Exactly solvable pieces for the mixed-spin (3/2, 1/2) Heisenberg model on a partly triangle-decorated square-octagon lattice, J = (1/4, 1/2, 1)

Spins 3/2 (A sites) and 1/2 (B sites) sit on the infinite square-octagon lattice with an extra site joined to both ends of each bond of one kind. Its 2D cell has six sites (A1 to A4, B1, B2), and A4(−1,0) is A4 shifted by (−1,0) cells. Each cell's ten bonds form three symmetry classes:
class 1, J₁ = 1/4: A1–A3, A1–A4(−1,0), A2–A3(0,−1), A2–A4(−1,−1) (original bonds, making squares)
class 2, J₂ = 1/2: A1–A2, A3–A4 (original bonds, making dimers)
class 3, J₃ = 1: A1–B1, A2–B1, A3–B2, A4–B2 (making three-site paths)
H = Σ J Sᵢ·Sⱼ counts each bond once, with ħ = 1. Bound the ground-state energy per site, e.

Decimal bounds are rounded outwards (lower ones down, upper ones up). Gaps and percentages come from the printed numbers.

Let cₖ be the mean of ⟨S·S⟩ over class k. The classes have 2/3, 1/3 and 2/3 bonds per site, so e = (1/6)c₁ + (1/6)c₂ + (2/3)c₃. An operator inequality on a small piece, averaged over its symmetry copies, constrains c₁, c₂ and c₃ in any state. Minimizing e under such constraints gives a lower bound. A piece's sites are numbered as listed, and a sum of spins shares its letter with its quantum number.

Single bonds allow −15/4 ≤ c₁, c₂ ≤ 9/4 for spins 3/2 and 3/2 and −5/4 ≤ c₃ ≤ 3/4 for spins 1/2 and 3/2, so e ≥ −25/12, with the optimum c = (−15/4, −15/4, −5/4).

Stars.
(a) On the two-arm star {B1, A1, A2}, K = S₂+S₃ and T = S₁+K give S₁·K = (1/2)T(T+1) − (1/2)K(K+1) − 3/8, with minimum −2 at (K, T) = (3, 5/2) (next −3/2 at (2, 3/2), then −1 at (1, 1/2)). Its two bonds of class 3 give 2c₃ ≥ −2, which the last optimum's −5/2 violates.
(b) On the three-arm star {A1, B1, A2, A3}, K = S₂+S₃+S₄ and T = S₁+K give S₁·K = (1/2)T(T+1) − (1/2)K(K+1) − 15/8, with minimum −27/4 at (K, T) = (7/2, 2) (next −21/4 at (5/2, 1), then −15/4 at (3/2, 0) and (7/2, 3)). Its bonds 1–4 (class 1), 1–3 (class 2) and 1–2 (class 3) give c₁ + c₂ + c₃ ≥ −27/4, which the last optimum's −35/4 violates.
By (a) and (b), e = (1/4)(2c₃) + (1/6)(c₁ + c₂ + c₃) ≥ −1/2 − 9/8 = −13/8, now at c = (−9/4, −7/2, −1).

Simplices.
(c) On the triangle {B1, A1, A2}, T = S₁+S₂+S₃ gives S₁·S₂ + S₁·S₃ + S₂·S₃ = (1/2)T(T+1) − 33/8, with minimum −15/4 at T = 1/2 (next −9/4 at 3/2, then 1/4 at 5/2). Its bonds 2–3 (class 2) and 1–2, 1–3 (class 3) give c₂ + 2c₃ ≥ −15/4, which the last optimum's −11/2 violates.
The new optimum also rests on a piece of an earlier kind.
(d) The three-arm star {A1, B1, A3, A4(−1,0)} has the levels of (b). Its bonds 1–3, 1–4 (class 1) and 1–2 (class 3) give 2c₁ + c₃ ≥ −27/4, which the last optimum's −11/2 satisfies.
By (a), (d) and (c), e = (1/8)(2c₃) + (1/12)(2c₁ + c₃) + (1/6)(c₂ + 2c₃) ≥ −1/4 − 9/16 − 5/8 = −23/16, now at c = (−23/8, −7/4, −1).

Complete multipartite pieces gain nothing, as c = (−23/8, −7/4, −1) still satisfies the one inequality kept for these pieces: 4c₁ ≥ −12, from equal weights on the square {A1, A2(0,1), A3, A4(−1,0)} (opposite corners first).

Pieces with weighted inner bonds.
(e) On the triangle {B1, A1, A2}, K = S₂+S₃ and T = S₁+K give 4S₁·K + S₂·S₃ = 2T(T+1) − (3/2)K(K+1) − 21/4, with minimum −27/4 at (K, T) = (1, 1/2) and (2, 3/2) (next −23/4 at (3, 5/2), then −15/4 at (0, 1/2)). Its bonds 2–3 (class 2) and 1–2, 1–3 (class 3), counted with their weights, give c₂ + 8c₃ ≥ −27/4, which the last optimum's −39/4 violates.
(f) On the 5-site piece {A1, A3, A4(−1,0), B1, A2}, K = S₄+S₅, L = S₂+S₃+K and T = S₁+L give 4S₁·L + 3S₄·S₅ = 2T(T+1) − 2L(L+1) + (3/2)K(K+1) − 57/4, with minimum −135/4 at (K, L, T) = (1, 4, 5/2) and (2, 5, 7/2) (next −111/4 at (1, 3, 3/2) and (2, 4, 5/2)). Its bonds 1–2, 1–3 (class 1), 1–5 (class 2) and 1–4, 4–5 (class 3), counted with their weights, give 8c₁ + 4c₂ + 7c₃ ≥ −135/4, which the last optimum's −37 violates.
By (c), (e) and (f), e = (7/288)(c₂ + 2c₃) + (17/288)(c₂ + 8c₃) + (1/48)(8c₁ + 4c₂ + 7c₃) ≥ −35/384 − 51/128 − 45/64 = −229/192, now at c = (−77/32, −11/4, −1/2).

Trial states give upper bounds.
Point the spins in a plane, with A1 at 0°, A2 at 140°, A3 at 180°, A4 at 40°, B1 at 250°, B2 at 290°, and turn them by 220° and 220° per cell along the two axes. Then c₁ = (9/4)cos 180°, c₂ = (9/4)cos 140° and c₃ = (3/4)cos 110°, so e ≤ −0.8332.
Put A2 and A3 down and A1, A4, B1 and B2 up, reversing with each step along the first or second axis. Then 4 of 4, 2 of 2 and 2 of 4 bonds are antiparallel, so c = (−9/4, −9/4, 0) and e ≤ −3/4 = −0.75.
On each antiparallel bond of class 3, with i up and j down, now apply exp(−2iθ SˣᵢSʸⱼ), and write s = sin θ, u = cos θ. These gates commute, and a partner of spin S shortens a site's mean spin by u^(2S). Summing 2S over a site's partners gives m = 0 (A1, A4), 1 (A2, A3) and 3 (B1, B2). With g = uᵐ⁻¹, a gated bond's ⟨S·S⟩ is multiplied by gᵢgⱼ + s(gᵢ + gⱼ), and any other's by u^(2S) for each partner that its ends don't share:
  c₁ = −9/16 − (9/8)u − (9/16)u²
  c₂ = −(9/4)u
  c₃ = −(3/8)u² + (3/8)u³ − (3/8)s − (3/8)su²
At s = 0.48, c ≈ (−1.9823, −1.9739, −0.3539) and e ≤ −0.8953.
Or isolate the triangles {B1, A1, A2} and {B2, A3, A4}, repeated in every cell. Rotation-averaged ground states make all other bonds vanish. On {B1, A1, A2}, K = S₂+S₃ and T = S₁+K give S₁·K + (1/2)S₂·S₃ = (1/2)T(T+1) − (1/4)K(K+1) − 9/4, with minimum −19/8 at (K, T) = (1, 1/2). So e ≤ (−2 × 19/8)/6 = −19/24 < −0.7916.

Each row keeps the pieces above it, except in the last column. Gaps run from the exact fractions above to the −0.8953 of the gated state, relative to its magnitude.
pieces added | inequalities kept for these pieces (the strongest for each left side) | e ≥ | gap | e ≥ from these and single bonds
single bonds | 6 | −2.0834 | 133% | −2.0834
stars | 9 | −1.6250 | 82% | −1.6250
simplices | 1 | −1.4375 | 61% | −1.6667
complete multipartite pieces | 1 | −1.4375 | 61% | −1.9584
pieces with weighted inner bonds | 10 | −1.1928 | 33% | −1.2000
The last column also rests on:
  4c₁ + 4c₂ + 7c₃ ≥ −99/4, from weights 4 (1–2, 1–3, 1–4) and 3 (3–4) on the tailed triangle {A1, A3, B1, A2}
  for simplices, e = (1/6)c₁ + (1/3)c₃ + (1/6)(c₂ + 2c₃) ≥ −5/8 − 5/12 − 5/8 = −5/3
  for complete multipartite pieces, e = (1/6)c₂ + (2/3)c₃ + (1/24)(4c₁) ≥ −5/8 − 5/6 − 1/2 = −47/24
  for pieces with weighted inner bonds, e = (3/50)(c₂ + 8c₃) + (7/600)(4c₁ + 4c₂ + 7c₃) + (3/200)(8c₁ + 4c₂ + 7c₃) ≥ −81/200 − 231/800 − 81/160 = −6/5
Of the inequalities kept in all rows together, 13 aren't printed above, as no bound in the table needs them.

So −1.1928 ≤ e ≤ −0.8953. The gated state leaves slack 1.0683 in (c), 1.9449 in (e) and 7.5187 in (f). Multiplied by 7/288, 17/288 and 1/48, that is 8.7%, 38.6% and 52.7% of the gap of 0.2975. With e ≤ −0.8953, single bonds and the lettered inequalities force −3.319 ≤ c₁ ≤ −0.621; c₂ ≤ 1.504; −1.000 ≤ c₃ ≤ 0.232.

Varying J₁ alone also uses:
  2c₁ ≥ −6, from equal weights on the two-arm star {A1, A3, A4(−1,0)}
The bound is then a broken line:
J₁ | optimal c | e ≥
0 to 8/25 | (−77/32, −11/4, −1/2) | −19/24 − (77/48)J₁
8/25 to 2 | (−3, −123/100, −69/100) | −133/200 − 2J₁